A particle in a polyiamond of 28 triangles

·· ▼A ▲B ▼C ▲D ▼E ▲F ··
▼G ▲H ▼I ▲J ▼K ▲L ▼M ▲N
▲O ▼P ▲Q ▼R ▲S ▼T ▲U ▼V
▼W ▲X ▼Y ▲Z ▼a ·· ·· ··
·· ·· ·· ▼b ·· ·· ·· ··

These equilateral triangles of side 1 are joined along their common edges. Bound the lowest eigenvalue λ₁ of the continuum −∇² with hard walls. Is the uncorrected Crouzeix–Raviart level a lower bound?

Bounds are rounded outwards (lower ones down, upper ones up), and the tabulated levels μ are rounded down. Gaps and percentages come from the printed numbers.

The area is 7√3, so Faber–Krahn gives λ₁ ≥ 1.498. Along the three lattice directions, chord lengths ℓ are at most (4, 4, 4) in H, I, J, P, Q, R and S; (4, 4, 3) in B, K, L, M, T, Y, Z and a; (4, 3, 3) in C, D, E and F. Each chord costs at least π²/ℓ², |∇ψ|² is 2/3 of the three squared derivatives' sum, and no triangle, listed or not, has a smaller Σ1/ℓ² than the first, so λ₁ ≥ (2π²/3)(1/16 + 1/16 + 1/16) ≥ 1.233.

Crouzeix–Raviart functions are linear on each triangle and match only at edge midpoints. Their lowest level μ obeys μu = 16u − 4s, where s sums u over the other edges of an edge's two triangles. By Collatz–Wielandt, the largest s/u for any positive u on the 34 inner edges bounds μ from below:

edge | u | s | s/u ≤
AB | 27 | 35 + 60 = 95 | 3.519
BC | 35 | 27 + 60 + 39 = 126 | 3.600
BI | 60 | 27 + 35 + 67 + 88 = 217 | 3.617
CD | 39 | 35 + 35 + 69 = 139 | 3.565
DE | 35 | 39 + 69 + 18 = 126 | 3.600
DK | 69 | 39 + 35 + 93 + 80 = 247 | 3.580
EF | 18 | 35 + 29 = 64 | 3.556
FM | 29 | 18 + 57 + 28 = 103 | 3.552
GH | 35 | 67 + 59 = 126 | 3.600
HI | 67 | 60 + 35 + 59 + 88 = 242 | 3.612
HP | 59 | 35 + 67 + 40 + 70 = 212 | 3.594
IJ | 88 | 60 + 67 + 93 + 98 = 318 | 3.614
JK | 93 | 69 + 88 + 98 + 80 = 335 | 3.603
JR | 98 | 88 + 93 + 88 + 85 = 354 | 3.613
KL | 80 | 69 + 93 + 57 + 69 = 288 | 3.600
LM | 57 | 29 + 80 + 69 + 28 = 206 | 3.615
LT | 69 | 80 + 57 + 69 + 43 = 249 | 3.609
MN | 28 | 29 + 57 + 13 = 99 | 3.536
NV | 13 | 28 + 16 = 44 | 3.385
OP | 40 | 59 + 15 + 70 = 144 | 3.600
OW | 15 | 40 + 14 = 54 | 3.600
PQ | 70 | 59 + 40 + 88 + 65 = 252 | 3.600
QR | 88 | 98 + 70 + 65 + 85 = 318 | 3.614
QY | 65 | 70 + 88 + 34 + 43 = 235 | 3.616
RS | 85 | 98 + 88 + 69 + 52 = 307 | 3.612
ST | 69 | 69 + 85 + 52 + 43 = 249 | 3.609
Sa | 52 | 85 + 69 + 33 = 187 | 3.597
TU | 43 | 69 + 69 + 16 = 154 | 3.582
UV | 16 | 13 + 43 = 56 | 3.500
WX | 14 | 15 + 34 = 49 | 3.500
XY | 34 | 65 + 14 + 43 = 122 | 3.589
YZ | 43 | 65 + 34 + 33 + 22 = 154 | 3.582
Za | 33 | 52 + 43 + 22 = 117 | 3.546
Zb | 22 | 43 + 33 = 76 | 3.455

So μ ≥ 16 − 4×217/60 = 23/15, from BI. Liu's bound 1/λ₁ ≤ 1/μ + (0.1893h)² allows for what such functions miss on triangles of side h. With h = 1 it gives λ₁ ≥ 1.453. From above, take a continuous piecewise linear ψ with these values on the lattice with h = 1/2, where dots lie on the wall:

     ·   ·   ·   ·   ·   ·   ·
       ·   3   6   8   7   5   ·
 ·   ·   ·   9  13  14  11   6   ·
   ·   4  10  16  18  16  12   6   ·
     ·   9  16  19  18  14   8   3   ·
   ·   6  13  17  16  12   7   4   ·
 ·   3   8  12  13   9   ·   ·   ·
   ·   3   6   7   6   ·
     ·   ·   ·   2   ·
               ·   ·
                 ·

With Σψ² = 4769 and Σψψ′ = 12666 over neighbouring pairs, λ₁ ≤ 32(14307 − 12666)/(14307 + 12666) ≤ 1.947. On finer meshes, the same two methods give:

h | edges | μ | lower | upper | gap/upper | time
1/2 | 152 | 1.736 | 1.709 | 1.936 | 12% | 8 ms
1/4 | 640 | 1.78673 | 1.7796 | 1.8547 | 4.0% | 20 ms
1/8 | 2624 | 1.80509 | 1.8032 | 1.8295 | 1.4% | 40 ms
1/16 | 10624 | 1.81190 | 1.81144 | 1.82100 | 0.52% | 0.4 s (also bounding λ₂ to λ₅)

Given λ₂ ≥ 3.72 from the last mesh, Lehmann–Goerisch with 2137 quartic functions narrows this to 1.816161 ≤ λ₁ ≤ 1.816198.

At h = 1, μ ≈ 1.595. With λ₁ ≈ 1.81618, and from h = 1 to 1/16, μ/λ₁ − 1 is −12%, −4.4%, −1.6%, −0.61% and −0.24%. So μ isn't seen to exceed λ₁ on these meshes, though only Liu's term guarantees a bound. That term accounts for 25% of the slack at h = 1/2 and 9.7% at 1/16.